Boundary terms in a cluster bound for the Hubbard model with exchange on the triangular lattice at n = 1

Spin-½ electrons move on an infinite two-dimensional lattice. The bond vectors, in the lattice basis, are (1,0), (0,1), (1,1). Each site has six bonds.

  H = Σ_bonds [−t T_ij + J S_i·S_j] + Σ_sites U d_i,

with T_ij = Σ_σ (c†_iσ c_jσ + h.c.), n_i = n_i↑ + n_i↓, d_i = n_i↑ n_i↓ and S_i the spin at i. Here t = 1, J = 0.4 and U = 2. There is n = 1 electron per site, and e is the ground-state energy per site.

Take the cluster 00 01 10 11, with sites numbered 1 to 4 in that order. Sites are named by position, so 10 is the site at (1,0). Which equalities between the means of equivalent operators raise its lower bound on e most, starting from equal weights?

Bounds are rounded outwards (lower ones down, upper ones up). Gaps and percentages come from the printed numbers.

Averaging a ground state over the lattice's symmetries keeps its energy and gives equivalent terms equal means. So if a cluster operator h has the same total coefficient, for each type of term, as one cell of H − μ Σ n_i, then e − μ = ⟨h⟩, which is at least the lowest level λ of h over all sectors of particle number and Sᶻ. Each bound has its own best μ, and a cluster's means refer to a mixture of the lowest states of h with the right density. The cluster has the bonds 12 13 14 24 34. Equal weights give
  h = −0.6(T_12 + T_13 + T_14 + T_24 + T_34) + 0.5(d_1 + d_2 + d_3 + d_4) + 0.24(S_1·S_2 + S_1·S_3 + S_1·S_4 + S_2·S_4 + S_3·S_4) − μ[0.25(n_1 + n_2 + n_3 + n_4)],
and e ≥ −2.6599 at μ ≈ 1.37. The largest sector has 36 states. Some of the means that should agree are (uncertified)
  d_1 0.089, d_2 0.415;
  T_12 0.936, T_14 1.313;
  S_1·S_2 −0.089, S_1·S_4 −0.186;
  n_1 0.663, n_2 1.337.

Upper bounds come from trial states. Uncorrelated sites, filled at random so as to minimize just the on-site terms, have energy 0. A Hartree–Fock state with no appreciable local spins and about equal densities on all sites gives e ≤ −1.5252. Separate strips holding 5/6 of the bonds, in matrix-product states of bond dimension 50, give e ≤ −1.2350. A gap is the distance from a lower bound to −1.5252, relative to the energy 1.5252 gained over the uncorrelated sites.

If operators F and G are equivalent in the lattice, a multiple of F − G may be added to h, and the best one forces ⟨F⟩ = ⟨G⟩. Below, operators are averaged over the permutations generated by (2 3) and (1 4). We write X_ij = Σ_σ (c†_iσ c_jσ + h.c.) n_i,−σ, Y_ij = Σ_σ (c†_iσ c_jσ + h.c.)(n_i,−σ − n_j,−σ)² and S_ij = ½ c†_i σ c_j + h.c. (σ being the Pauli matrices). For the five types of operator whose means disagree most, among simple ones on up to three orbitals, imposing just the most violated relation gives
  n_2 T_14 − n_1 T_24, with mean 1.211: e ≥ −2.5252;
  n_2 − n_1, with mean 0.674: e ≥ −2.4773;
  n_1 n_2 − n_1 n_4, with mean 0.533: e ≥ −2.5032;
  d_2 T_14 − d_1 T_24, with mean 0.390: e ≥ −2.4904;
  T_14 − T_12, with mean 0.377: e ≥ −2.5893.
Each step below makes such trials and keeps the best, reoptimizing all coefficients. An arrow is a translation, and ~ another symmetry.
step | F | G | their sites | ⟨F⟩, ⟨G⟩ before | both after | lower bound | its rise as a share of the starting gap
1 | n_2 | n_1 | 01 → 00 | 1.337, 0.663 | 1.000 | −2.4773 | 16%
2 | n_2 S_1·S_4 | n_1 S_2·S_4 | 01 00 11 ~ 00 01 11 | 0.006, −0.251 | −0.151 | −2.3886 | 7.8%
3 | S_2·S_14 | S_1·S_24 | 01 00 11 ~ 00 01 11 | 0.009, −0.168 | −0.150 | −2.3508 | 3.3%
4 | Y_12 | Y_14 | 00 01 ~ 00 11 | 0.623, 0.490 | 0.566 | −2.3413 | 0.8%
5 | n_2 d_1 | n_1 d_2 | 01 00 ~ 00 01 | 0.154, 0.112 | 0.150 | −2.3321 | 0.8%
6 | X_14 | X_21 | 00 11 ~ 01 00 | 0.515, 0.433 | 0.433 | −2.3289 | 0.3%
7 | X_12 | X_21 | 00 01 ~ 01 00 | 0.451, 0.433 | 0.444 | −2.3273 | 0.1%
8 | T_12 | T_14 | 00 01 ~ 00 11 | 0.887, 0.847 | 0.879 | −2.3258 | 0.1%
9 | S_1·S_2 | S_1·S_4 | 00 01 ~ 00 11 | −0.086, −0.100 | −0.088 | −2.3240 | 0.2%

Steps 2, 3, 4, 5, 6 and 7 bring in operators that h did not contain. Rounded to three decimals, the final certificate, at μ = 2.349, adds to h
  0.978(n_2 − n_1) + 0.196(n_2 S_1·S_4 − n_1 S_2·S_4) + 0.449(S_2·S_14 − S_1·S_24) + 0.067(Y_12 − Y_14) + 0.594(n_2 d_1 − n_1 d_2) + 0.201(X_14 − X_21) + 0.215(X_12 − X_21) + 0.144(T_12 − T_14) + 0.219(S_1·S_2 − S_1·S_4).
With 0, 1, 2, … electrons the lowest levels are about 0.00, −2.38, −4.54, −4.673, −4.673, −4.673, −4.673, −3.65, −2.70. The proved minimum gives e ≥ −4.6734 + 2.349 = −2.3244. A separate certificate, not shown, has less rounded coefficients, and its own minimum over all particle numbers gives −2.3240.

Optimizing the weights of H's terms imposes 4 relations and gives −2.3763. Whole families, with P_ij = c†_i↑ c†_i↓ c_j↓ c_j↑ + h.c. and R_kij = c†_k↑ c†_k↓ (c_i↓ c_j↑ + c_j↓ c_i↑) + h.c., add to that:
family | more relations | lower bound | share of that gap closed
+ S_k·S_ij | 1 | −2.3357 | 4.8%
+ n_i d_j | 2 | −2.3644 | 1.4%
+ n_i n_j | 1 | −2.3670 | 1.1%
+ Y_ij | 1 | −2.3679 | 1.0%
+ d_k S_i·S_j | 1 | −2.3707 | 0.7%
+ X_ij | 2 | −2.3733 | 0.4%
+ n_k T_ij | 1 | −2.3733 | 0.4%
+ d_k T_ij | 1 | −2.3738 | 0.3%
+ P_ij | 1 | −2.3738 | 0.3%
+ d_i d_j | 1 | −2.3739 | 0.3%
+ R_kij | 1 | −2.3755 | 0.1%
+ n_k S_i·S_j | 1 | −2.3756 | 0.1%
+ the families on up to two orbitals together | 8 | −2.3540 | 2.6%
+ the families on up to three orbitals together | 14 | −2.3185 | 6.8%
The first eight families' largest mismatches at the optimized weights are S_2·S_14 −0.008 against S_1·S_24 −0.160; n_1 d_4 0.168 against n_1 d_2 0.122; n_1 n_4 0.937 against n_1 n_2 0.856; Y_12 0.734 against Y_14 0.575; d_2 S_1·S_4 −0.024 against d_1 S_2·S_4 −0.040; X_21 0.431 against X_14 0.422; n_2 T_14 0.817 against n_1 T_24 0.709; d_2 T_14 0.161 against d_1 T_24 0.101.
The last row took 0.1 s from a warm start, and the nine chosen relations reach 98% of its gain over their starting point.

The gap 0.7933 of the best bound splits among the terms of H by the difference of their uncertified means:
term | coefficient per site | mean in the bound | in the best trial state | part of the gap
d_i | 2 | 0.212 | 0.250 | 0.076
T_ij | −3 | 0.880 | 0.659 | 0.663
S_i·S_j | 1.2 | −0.086 | −0.041 | 0.054

Result: −2.3185 ≤ e ≤ −1.5252, a gap of 52%. The lower bound comes from adding the families on up to three orbitals together, by a separate certificate that is not shown.